Heat-bath dynamics of the 4-state Potts chain

Each site of an infinite chain has one of the colours a, b, c, d. A configuration's weight has a factor 4 for each pair of equal neighbours and 1/2 for each a. At rate 1 each site is redrawn given all the others. Bound the generator's gap Δ in equilibrium.

All bounds are rounded outwards (lower ones down, upper ones up). The percentage width comes from the printed bounds, as does the percentage after “at least”, which is rounded down.

Minus the generator is H = Σhᵢ, with projectors hᵢ = 1 − (conditional average over site i). In each context, with a dot for that site, the odds of a:b:c:d are
8:1:1:1 in a·a
2:4:1:1 in a·b b·a
2:1:4:1 in a·c c·a
2:1:1:4 in a·d d·a
1:32:2:2 in b·b
1:8:8:2 in b·c c·b
1:8:2:8 in b·d d·b
1:2:32:2 in c·c
1:2:8:8 in c·d d·c
1:2:2:32 in d·d

Path coupling gives Δ ≥ κ if a one-site difference between two copies always heals faster, by κ, than it spreads. The difference heals at rate 1, and spreads at the total variation by which it shifts a neighbour's law. When the site beyond is a, b, c, d, that is:
difference | either side | worst total
a/b | 21/44, 27/74, 45/152, 45/152 | 21/22
a/c | 21/44, 45/152, 27/74, 45/152 | 21/22
a/d | 21/44, 45/152, 45/152, 27/74 | 21/22
b/c | 3/8, 312/703, 312/703, 6/19 | 624/703
b/d | 3/8, 312/703, 6/19, 312/703 | 624/703
c/d | 3/8, 6/19, 312/703, 312/703 | 624/703
So κ = 1 − 21/22 = 1/22.

On 2 free sites (in parentheses) between fixed ones, the nonzero blocks of H are
a(16 fillings, from aa)a: eigenvalues 0, 23/44, 5/8 (×2), 11/8 (×2), 65/44, …
a(16 fillings, from aa)b (and 5 more with this spectrum): eigenvalues 0, 0.596, (38 − 3√19)/38, 0.687, 1.31, …
b(16 fillings, from aa)b (and 2 more with this spectrum): eigenvalues 0, 0.565, 13/19, 0.794, 1.21, …
b(16 fillings, from aa)c (and 5 more with this spectrum): eigenvalues 0, 0.598, 0.658, 0.794, 1.21, …

A short certificate, checked exactly, is M = {h₁,h₂} + ΣᵢΣ_P aᵢ(P) Pᵢ ≥ 0, where h = ΣP, with one projector P for each context:
context | a₁, a₂ | 1 − Σa
a·a, b·b, c·b, d·b | 0.4, 0.49 | 0.11
a·b, a·c, a·d | 0.5, 0.39 | 0.11
b·a, c·a, d·a | 0.35, 0.54 | 0.11
b·c, b·d, c·c, c·d, d·c, d·d | 0.45, 0.44 | 0.11
The anticommutators have total weight 1 at distance 1, as in H², and farther terms commute and have products ≥ 0. So the translates of M add up to at most H² − 0.11H, and Δ ≥ 0.11.

The transfer matrix on a, b, c, d is [[4,2,2,2], [1,8,2,2], [1,2,8,2], [1,2,2,8]]/2. From (x − 3)²(2x² − 16x + 21) = 0 its top eigenvalue is (8 + √22)/2, with left vector (1, 2.897, 2.897, 2.897) and right (1, 1.448, 1.448, 1.448). Unrounded, these give P(aa) = 0.0232, P(ab) = 0.0168, P(ac) = 0.0168, P(ad) = 0.0168, P(ba) = 0.0168, P(bb) = 0.195, P(bc) = 0.0487, P(bd) = 0.0487, P(ca) = 0.0168, P(cb) = 0.0487, P(cc) = 0.195, P(cd) = 0.0487, P(da) = 0.0168, P(db) = 0.0487, P(dc) = 0.0487, P(dd) = 0.195, which add up to 1 before rounding.

Upper bounds. A test function Σₓe^(ikx)uₓ gives Δ ≤ f/S, its Dirichlet form over its variance, per site. Below, [w] is 1 where the string w occurs and 0 elsewhere. For u = [bb] at k = 0, f sums probability × rate × |change|² over one direction of each move that contributes: a(b→a)b 0.0106 × 1/4 × 1; a(c→b)b 0.00265 × 1/2 × 1; a(d→b)b 0.00265 × 1/2 × 1; b(b→a)a 0.0106 × 1/4 × 1; b(b→a)b 0.123 × 1/37 × 4; b(b→a)c 0.0307 × 1/19 × 1; b(b→a)d 0.0307 × 1/19 × 1; b(c→b)a 0.00265 × 1/2 × 1; b(c→b)b 0.00767 × 32/37 × 4; b(c→b)c 0.0307 × 8/19 × 1; b(c→b)d 0.00767 × 8/19 × 1; b(d→b)a 0.00265 × 1/2 × 1; b(d→b)b 0.00767 × 32/37 × 4; b(d→b)c 0.00767 × 8/19 × 1; b(d→b)d 0.0307 × 8/19 × 1; c(b→a)b 0.0307 × 1/19 × 1; c(c→b)b 0.0307 × 8/19 × 1; c(d→b)b 0.00767 × 8/19 × 1; d(b→a)b 0.0307 × 1/19 × 1; d(c→b)b 0.00767 × 8/19 × 1; d(d→b)b 0.0307 × 8/19 × 1. S is the Fourier sum of the covariances at all distances, and both come from unrounded values. The best few distinct bounds from each length of string, with k the best multiple of π/2 or π/3 for each u:
u | mean | covariance at distance 0, 1, … | k | S | f | Δ ≤
[a] | 0.0736 | 0.0682, 0.0178, 0.00464 | 0 | 0.1163 | 0.05882 | 0.506
[b] | 0.309 | 0.213, 0.0993, 0.0465 | 0 | 0.588 | 0.137 | 0.233
[a] − [b] | −0.235 | 0.327, 0.129, 0.0543 | 0 | 0.782 | 0.235 | 0.301
[b] − [c] | 0 | 0.618, 0.292, 0.138 | 0 | 1.725 | 0.3901 | 0.227
[aa] | 0.0232 | 0.0227, 0.00677, 0.00177 | 0 | 0.0410 | 0.0318 | 0.776
[bb] | 0.195 | 0.157, 0.0848, 0.0395 | 0 | 0.475 | 0.148 | 0.312
Optimizing u on 2, 3, 4 sites (12, 48, 192 parameters, 0.1 s) gives Δ ≤ 0.226, 0.225, 0.224 at k = 0.

Lower bounds. Let εₘ be the least nonzero level of m consecutive terms with the worst fixed boundary. Terms more than 1 apart commute, so their products are ≥ 0, and ‖h‖ ≤ 1. Squaring the block and adding its translates, as Knabe did, then gives Δ ≥ (mεₘ − 1)/(m − 1). Gosset and Mozgunov's weights j(m + 1 − j) on the terms give (25/21)(ε₄ − 1/5) at m = 4. More flexibly, a semidefinite program makes Σᵢⱼhᵢhⱼ/(m − |i − j|) − γΣhᵢ/m + Y⊗1 − 1⊗Y ≥ 0 on the block, where Y acts on the excited states of m − 1 terms, within each class of strings that they connect. Over all translates Y cancels and only distant products are missing, so H² ≥ γH and Δ ≥ γ.
m | largest matrix | εₘ ≥ | that boundary | Knabe | Gosset–Mozgunov | unknowns in Y | γ | seconds
2 | 16 | 23/44 | a…a | 1/22 | 1/22 | 96 | 0.182 | 0.08
3 | 64 | 0.4043 | b…b | 0.106 | 0.144 | 1920 | 0.205 | 2
4 | 256 | 0.3325 | b…b | 0.11 | 0.157 | – | not run | 0.3

What mattered at m = 3. Each version of that inequality is limited by a worst block state (uncertified), whose products at distance 0, 1, … add up to about the best γ, in units of its energy. With Y = 0 it has 25, 50, 25% of its energy on successive terms (averaged over degenerate states), whereas Y forces equal shares.
version | % of its energy in the leading contexts | products by distance | γ
Y = 0 | b·b: 15, c·c: 15, d·d: 15, b·c: 8, the rest: 48 (100% in all before rounding) | 1.000, −0.894, 0.001 | 0.107
no products beyond distance 1 | b·b: 11, c·c: 11, d·d: 11, b·c: 9, the rest: 58 | 1.000, −0.813 | 0.186
full | b·c: 10, b·d: 10, c·b: 10, c·d: 10, the rest: 60 | 1.000, −0.800, 0.006 | 0.205

So 0.205 ≤ Δ ≤ 0.224, a width of 8.5% of the upper bound. The level ε₄ exceeds Δ by at least 48%.